A sum of squares for the Hubbard model on an infinite chain of period two

The operator cᵢσ removes an electron of spin σ, with nᵢσ = c†ᵢσcᵢσ and nᵢ = nᵢ↑ + nᵢ↓. Summing over both spins, over sites 1 and 2 and over the bonds 1–2, 2–3, h = −Σ t(c†ᵢσcⱼσ + h.c.) + Σ U nᵢ↑nᵢ↓ + Σ ε nᵢ. The number of particles is free. H is the sum of h over all shifts of the site numbers by multiples of 2. Enclose the ground-state energy per cell, e₀, for
  t = 1 on 1–2 and 2 elsewhere; U = 6; ε = −2

The aim is to write the energy as a constant plus squares A†A, whose means cannot be negative. H is unchanged by complex conjugation, ↑ ↔ ↓ and shifts. Average the ground state over the group that these generate, and write ≃ between operators that then have equal means. Then h ≃ −4n₁↑ − 4n₂↑ − 4c†₁↑c₂↑ − 8c†₂↑c₃↑ + 6n₁↑n₁↓ + 6n₂↑n₂↓. Take
  A₁ = 7c₂↑ − 7c₃↑ + 6c₄↑ − 9n₃↓c₃↑
    A₁†A₁ = 49n₂↑ + 49n₃↑ + 36n₄↑ + 207n₃↑n₃↓ − (49c†₂↑c₃↑ − 42c†₂↑c₄↑ + 42c†₃↑c₄↑ + 63n₃↓c†₂↑c₃↑ + 54n₃↓c†₃↑c₄↑ + h.c.) ≃ 49n₁↑ + 85n₂↑ − 84c†₁↑c₂↑ − 98c†₂↑c₃↑ + 84c†₂↑c₄↑ + 207n₁↑n₁↓ − 108n₁↑c†₁↓c₂↓ − 126n₃↑c†₂↓c₃↓
  A₂ = 2n₂↓ − 3c†₂↓c₃↓ + 6n₂↑n₂↓
    A₂†A₂ = 4n₂↓ + 9n₃↓ + 60n₂↑n₂↓ − 9n₂↓n₃↓ − (6c†₂↓c₃↓ + 18n₂↑c†₂↓c₃↓ + h.c.) ≃ 9n₁↑ + 4n₂↑ − 12c†₂↑c₃↑ + 60n₂↑n₂↓ − 9n₂↑n₃↑ − 36n₂↑c†₂↓c₃↓
  A₃ = 2c†₂↑c†₂↓ + c†₂↑c†₃↓ (a Q condition, as squares of pairs c†c† are called)
    A₃†A₃ = 5 − 5n₂↑ − 4n₂↓ − n₃↓ + 4n₂↑n₂↓ + n₂↑n₃↓ − (2c†₂↓c₃↓ − 2n₂↑c†₂↓c₃↓ + h.c.) ≃ 5 − n₁↑ − 9n₂↑ − 4c†₂↑c₃↑ + 4n₂↑n₂↓ + n₂↑n₃↓ + 4n₂↑c†₂↓c₃↓
  A₄ = 7c†₂↑c†₃↓ + 13c†₃↑c†₃↓ − 6c†₃↓c†₄↑ (a Q condition)
    A₄†A₄ = 254 − 49n₂↑ − 169n₃↑ − 254n₃↓ − 36n₄↑ + 49n₂↑n₃↓ + 169n₃↑n₃↓ + 36n₃↓n₄↑ − (91c†₂↑c₃↑ + 42c†₂↑c₄↑ + 78c†₃↑c₄↑ − 91n₃↓c†₂↑c₃↑ − 42n₃↓c†₂↑c₄↑ − 78n₃↓c†₃↑c₄↑ + h.c.) ≃ 254 − 423n₁↑ − 85n₂↑ − 156c†₁↑c₂↑ − 182c†₂↑c₃↑ − 84c†₂↑c₄↑ + 169n₁↑n₁↓ + 36n₁↑n₂↓ + 49n₂↑n₃↓ + 156n₁↑c†₁↓c₂↓ + 182n₃↑c†₂↓c₃↓ + 84n₃↑c†₂↓c₄↓
  A₅ = c†₂↑c₂↓ − 2c†₂↑c₃↓ (a G condition, as squares of one-body operators are called)
    A₅†A₅ = n₂↓ + 4n₃↓ − n₂↑n₂↓ − 4n₂↑n₃↓ − (2c†₂↓c₃↓ − 2n₂↑c†₂↓c₃↓ + h.c.) ≃ 4n₁↑ + n₂↑ − 4c†₂↑c₃↑ − n₂↑n₂↓ − 4n₂↑n₃↓ + 4n₂↑c†₂↓c₃↓
  A₆ = 7c†₂↑c₃↓ + 4c†₃↑c₃↓ + 6c†₄↑c₃↓ (a G condition)
    A₆†A₆ = 101n₃↓ − 49n₂↑n₃↓ − 16n₃↑n₃↓ − 36n₃↓n₄↑ − (28n₃↓c†₂↑c₃↑ + 42n₃↓c†₂↑c₄↑ + 24n₃↓c†₃↑c₄↑ + h.c.) ≃ 101n₁↑ − 16n₁↑n₁↓ − 36n₁↑n₂↓ − 49n₂↑n₃↓ − 48n₁↑c†₁↓c₂↓ − 56n₃↑c†₂↓c₃↓ − 84n₃↑c†₂↓c₄↓
Let W = A₁†A₁ + 4A₂†A₂ + 29A₃†A₃ + A₄†A₄ + 7A₅†A₅ + A₆†A₆, and compare it with the energy term by term:
operator | coefficient in W | in 60h
c†₁↑c₂↑ | −84 − 156 = −240 | −240
c†₂↑c₃↑ | −98 + 4·(−12) + 29·(−4) − 182 + 7·(−4) = −472 | −480
n₁↑n₁↓ | 207 + 169 − 16 = 360 | 360
n₂↑n₂↓ | 4·60 + 29·4 + 7·(−1) = 349 | 360
n₁↑ | 49 + 4·9 + 29·(−1) − 423 + 7·4 + 101 = −238 | −240
n₂↑ | 85 + 4·4 + 29·(−9) − 85 + 7 = −238 | −240
c†₂↑c₄↑ | 84 − 84 = 0 | 0
n₃↑c†₂↓c₃↓ | −126 + 182 − 56 = 0 | 0
n₁↑c†₁↓c₂↓ | −108 + 156 − 48 = 0 | 0
n₂↑n₃↑ | 4·(−9) = −36 | 0
n₂↑c†₂↓c₃↓ | 4·(−36) + 29·4 + 7·4 = 0 | 0
n₂↑n₃↓ | 29 + 49 + 7·(−4) − 49 = 1 | 0
n₃↑c†₂↓c₄↓ | 84 − 84 = 0 | 0
n₁↑n₂↓ | 36 − 36 = 0 | 0
1 | 29·5 + 254 = 399 | 0
So 60h ≃ W − 399 − 2n₁↑ − 2n₂↑ − 8c†₂↑c₃↑ + 11n₂↑n₂↓ + 36n₂↑n₃↑ − n₂↑n₃↓. As ⟨W⟩ ≥ 0 and products of n's have means in [0, 1] and the other terms in [−½, ½], e₀ ≥ (−399 − 2 − 2 − 4 − 1)/60 = −34/5 = −6.8.

For an upper bound, take the state (unnormalized; a ket lists its sites' occupations 0, ↑, ↓ or 2, and its own creation operators stand in the order of those sites, ↑ before ↓), repeated every two sites:
  |20⟩ + 2|↑↓⟩ − 2|↓↑⟩ + |02⟩ on sites 2 and 3, with ⟨c†₂↑c₃↑⟩ = ⟨c†₂↓c₃↓⟩ = 2/5, ⟨n₃↑n₃↓⟩ = ⟨n₂↑n₂↓⟩ = 1/10, ⟨n₃↑⟩ = ⟨n₃↓⟩ = ⟨n₂↑⟩ = ⟨n₂↓⟩ = 1/2
The blocks are created one after another. Between two of them, hopping has mean 0, and densities are independent. This gives −8·(2/5) = −16/5 from the hopping, 12·(1/10) = 6/5 from the interaction and −8·(1/2) = −4 from the site terms. So ⟨h⟩ = −6.

Hence −6.8 ≤ e₀ ≤ −6, a gap of 25% of the energy that the trial state gains by hopping (3.2). A ring of 6 sites gives −6.182 (uncertified).